Classical Heisenberg spins on the fcc lattice, with J₁, J₃ and J₅

The infinite fcc lattice consists of the integer points (x, y, z) with x + y + z even, with metric R² = x² + y² + z². Each site has a classical unit vector S in three dimensions, and H = Σ J Sᵢ·Sⱼ, counting each pair once, with couplings labelled by symmetry class.

class | R² | example | pairs per site
1 | 2 | (0,0,0) to (1,1,0) | 6
3 | 6 | (0,0,0) to (2,1,1) | 12
5 | 10 | (0,0,0) to (3,1,0) | 12

Bound the ground-state energy per site, E₀, for (J₁, J₃, J₅) = (−8, 3, 1), (4, −1, −1), (3, −1, −1) and (−5, −4, 3).

Decimal bounds are rounded outwards (lower ones down, upper ones up). Gaps come from the printed bounds.

The Luttinger–Tisza method relaxes |S| = 1 on every site to ⟨|S|²⟩ = 1 on average. The energy is then a quadratic form in Fourier modes, so E₀ ≥ min λ(k), where λ is Λ = ½ Σ J e^(ik·r), summed over the separations r. Here k·r = ux + vy + wz.
Λ = 2J₁(cos u cos v + cos u cos w + cos v cos w) + 4J₃(cos 2u cos v cos w + cos u cos 2v cos w + cos u cos v cos 2w) + 2J₅(cos 3u cos v + cos 3u cos w + cos u cos 3v + cos u cos 3w + cos 3v cos w + cos v cos 3w)

Symmetric points of the zone give:
k₁ = (0°, 0°, 0°): 6J₁ + 12J₃ + 12J₅
k₂ = (180°, 0°, 0°): −2J₁ − 4J₃ − 4J₅
k₃ = (180°, 90°, 0°): 4J₃ − 2J₁ − 4J₅
k₄ = (90°, 90°, 90°): 0

For (−8, 3, 1), in terms of each class's mean C = ⟨Sᵢ·Sⱼ⟩, the energy per site is E = −48C₁ + 36C₃ + 12C₅ ≥ −96. A squared sum of the spins a, b, c, … of a cluster is never negative, and averaging it over the cluster's symmetry images constrains these means. Brackets give the classes of its pairs. Elaborate squares can do better than simple ones, but are listed only where they match the best bound from λ.
On the 7-site cluster a (1,0,−1), b (0,1,−1), c (0,0,0), d (1,1,0), e (2,2,0), f (1,0,1), g (0,1,1) [ab, ac, ad, bc, bd, cd, cf, cg, de, df, dg, fg in class 1; af, bg in a further class 2, with R² = 4; ae, ag, be, bf, ef, eg in 3; ce in a further class 4, with R² = 8], ⟨|a + b − c − 2d + e + f + g|²⟩ = 10 − 20C₁ + 12C₃ + 4C₂ − 2C₄, so 5 − 10C₁ + 6C₃ + 2C₂ − C₄ ≥ 0. On the 7-site cluster a (1,0,−1), b (0,1,−1), c (0,−2,0), d (−2,0,0), e (0,0,0), f (1,0,1), g (0,1,1) [ab, ae, be, ef, eg, fg in 1; af, bg, ce, de in 2; ac, ag, bd, bf, cf, dg in 3; cd in 4; ad, bc, cg, df in 5], ⟨|a + b + c + d − 2e + f + g|²⟩ = 10 − 12C₁ + 12C₃ + 8C₅ − 4C₂ + 2C₄, so 5 − 6C₁ + 6C₃ + 4C₅ − 2C₂ + C₄ ≥ 0. Adding these two cancels C₂ and C₄ and leaves 10 − 16C₁ + 12C₃ + 4C₅ ≥ 0, or L₁ = 5 − 8C₁ + 6C₃ + 2C₅ ≥ 0. So E + 30 = 6L₁ ≥ 0.
In floating point, λ = 0, 0, 24, 0 at the symmetric points. The least found is −30, at k = (45°, 45°, 45°).
Coplanar spins at azimuth k·r on the site at r, with k = (45°, 45°, 45°), all at polar angle 90° (as whenever none is given), have C = (1/2, 0, −1/2) and E = −30. So E₀ = −30. Relative to the size of the upper bound, the gaps were 220% (bonds) and 0 (squares). The lower bound used only ⟨|S|²⟩ = 1, so it holds for every mode. The uniform mode has eigenvalue 0, so at magnetization M, E ≥ −30 + 30M², and a field h ≥ 60, which adds −hM, saturates the spins.

For (4, −1, −1), E = 24C₁ − 12C₃ − 12C₅ ≥ −48.
On a (−2,0,0), b (0,0,0), c (1,1,0), d (0,−1,1), e (1,0,1), f (0,1,1) [bc, bd, be, bf, ce, cf, de, ef in 1; ab, df in 2; ad, af, cd in 3; ac, ae in 5], ⟨|b + c + d + e + f − a|²⟩ = 6 + 16C₁ − 2C₃ − 4C₅, so L₂ = 3 + 8C₁ − C₃ − 2C₅ ≥ 0.
On the parallelogram a (2,0,0), b (1,1,0), c (0,−1,1), d (−1,0,1) [ab, cd in 1; ac, bc, bd in 3; ad in 5], ⟨|a + b − c − d|²⟩ = 4 + 4C₁ − 6C₃ − 2C₅, so L₃ = 2 + 2C₁ − 3C₃ − C₅ ≥ 0.
On a (0,1,−1), b (0,0,0), c (2,0,0), d (3,1,0), e (0,1,1) [ab, be, cd in 1; ae, bc in 2; ac, ce in 3; ad, bd, de in 5], L₄ = ⟨|a + b − c − d + e|²⟩ = 5 + 6C₁ − 4C₃ − 6C₅ ≥ 0. So E + 624/43 = (72/43)L₂ + (84/43)L₃ + (48/43)L₄ ≥ 0.
Here λ = 0, 0, −8, 0 at the symmetric points. A numerical search suggests the line k = (q, q, 0). Along it, with t = cos q, λ = −16t⁴ − 32t³ + 16t² + 32t, which is least at t = −1/2. The least found is −9, at k = (120°, 120°, 0°). A grid of N steps along each reciprocal period misses at most B(2π/N)²/8, where B sums bounds on Λ's second derivatives in those phases. With B = 180, the grids N = 8, 64, 128 (refined only where needed, in interval arithmetic) have the least λ = −8.4853, −8.9922, −8.9980, and so prove E₀ ≥ −22.4, −9.21, −9.053, in 1 s.
Coplanar spins with k = (120°, 120°, 0°) have C = (−1/4, 1/4, 0) and E = −9. So −9.053 ≤ E₀ ≤ −9. The gaps were 433% (bonds), 61% (squares) and 0.59% (Luttinger–Tisza, all from the grid and rounding).

For (3, −1, −1), E = 18C₁ − 12C₃ − 12C₅ ≥ −42. Better, E + 561/43 = (30/43)L₂ + (78/43)L₃ + (63/43)L₄ ≥ 0.
Here λ = −6, 2, −6, 0 at the symmetric points. The least found is −7.5625, at k = (129.8°, 107.2°, 20.5°). With B = 171, the grids N = 8, 64, 256 have the least λ = −7.1924, −7.5623, −7.5623, and so prove E₀ ≥ −20.4, −7.77, −7.576, in 3 s.
Coplanar spins with k = (90°, 146°, 34°) have C = (−0.2291011, 0.2291011, 0.0574555) and E ≤ −7.5624. So −7.576 ≤ E₀ ≤ −7.5624. The gaps were 455% (bonds), 73% (squares) and 0.18% (Luttinger–Tisza, all from the grid and rounding).

For (−5, −4, 3), E = −30C₁ − 48C₃ + 36C₅ ≥ −114.
On the sites of L₃, ⟨|b + c − a − d|²⟩ = 4 − 4C₁ − 2C₃ + 2C₅, so L₅ = 2 − 2C₁ − C₃ + C₅ ≥ 0.
On the tetrahedron a (1,−1,0), b (0,2,0), c (−1,0,1), d (2,1,1) [ac, ad, bc, bd in 3; ab, cd in 5], ⟨|a + b − c − d|²⟩ = 4 − 8C₃ + 4C₅, so L₆ = 1 − 2C₃ + C₅ ≥ 0.
On a (0,0,0), b (1,1,0), c (3,1,0), d (0,2,0), e (2,1,1) [ab, bd, be, ce in 1; ad, bc in 2; ae, de in 3; ac, cd in 5], L₇ = ⟨|a − b + c + d − e|²⟩ = 5 − 4C₁ − 4C₃ + 4C₅ ≥ 0. So E + 93/2 = 6L₅ + 12L₆ + (9/2)L₇ ≥ 0.
Here λ = −42, 14, −18, 0 at the symmetric points. A numerical search suggests the line k = (q, q, q). Along it, with t = cos 2q, λ = 12t² − 21t − 33, which is least at t = 7/8, where it is −675/16. The least found is −42.1875, at k = (14.5°, 14.5°, 14.5°). With B = 531, the grids N = 8, 64, 8192 have the least λ = −42, −42.1869, −42.1875, and so prove E₀ ≥ −83.0, −42.83, −42.1876, in 2 s.
Coplanar spins with k = (14.5°, 14.5°, 14.5°) have C = (0.93730985, 0.81978967, 0.70226949) and E ≤ −42.1874. So −42.1876 ≤ E₀ ≤ −42.1874. The gaps were 170% (bonds), 10% (squares) and 0.00047% (Luttinger–Tisza, all from the grid and rounding).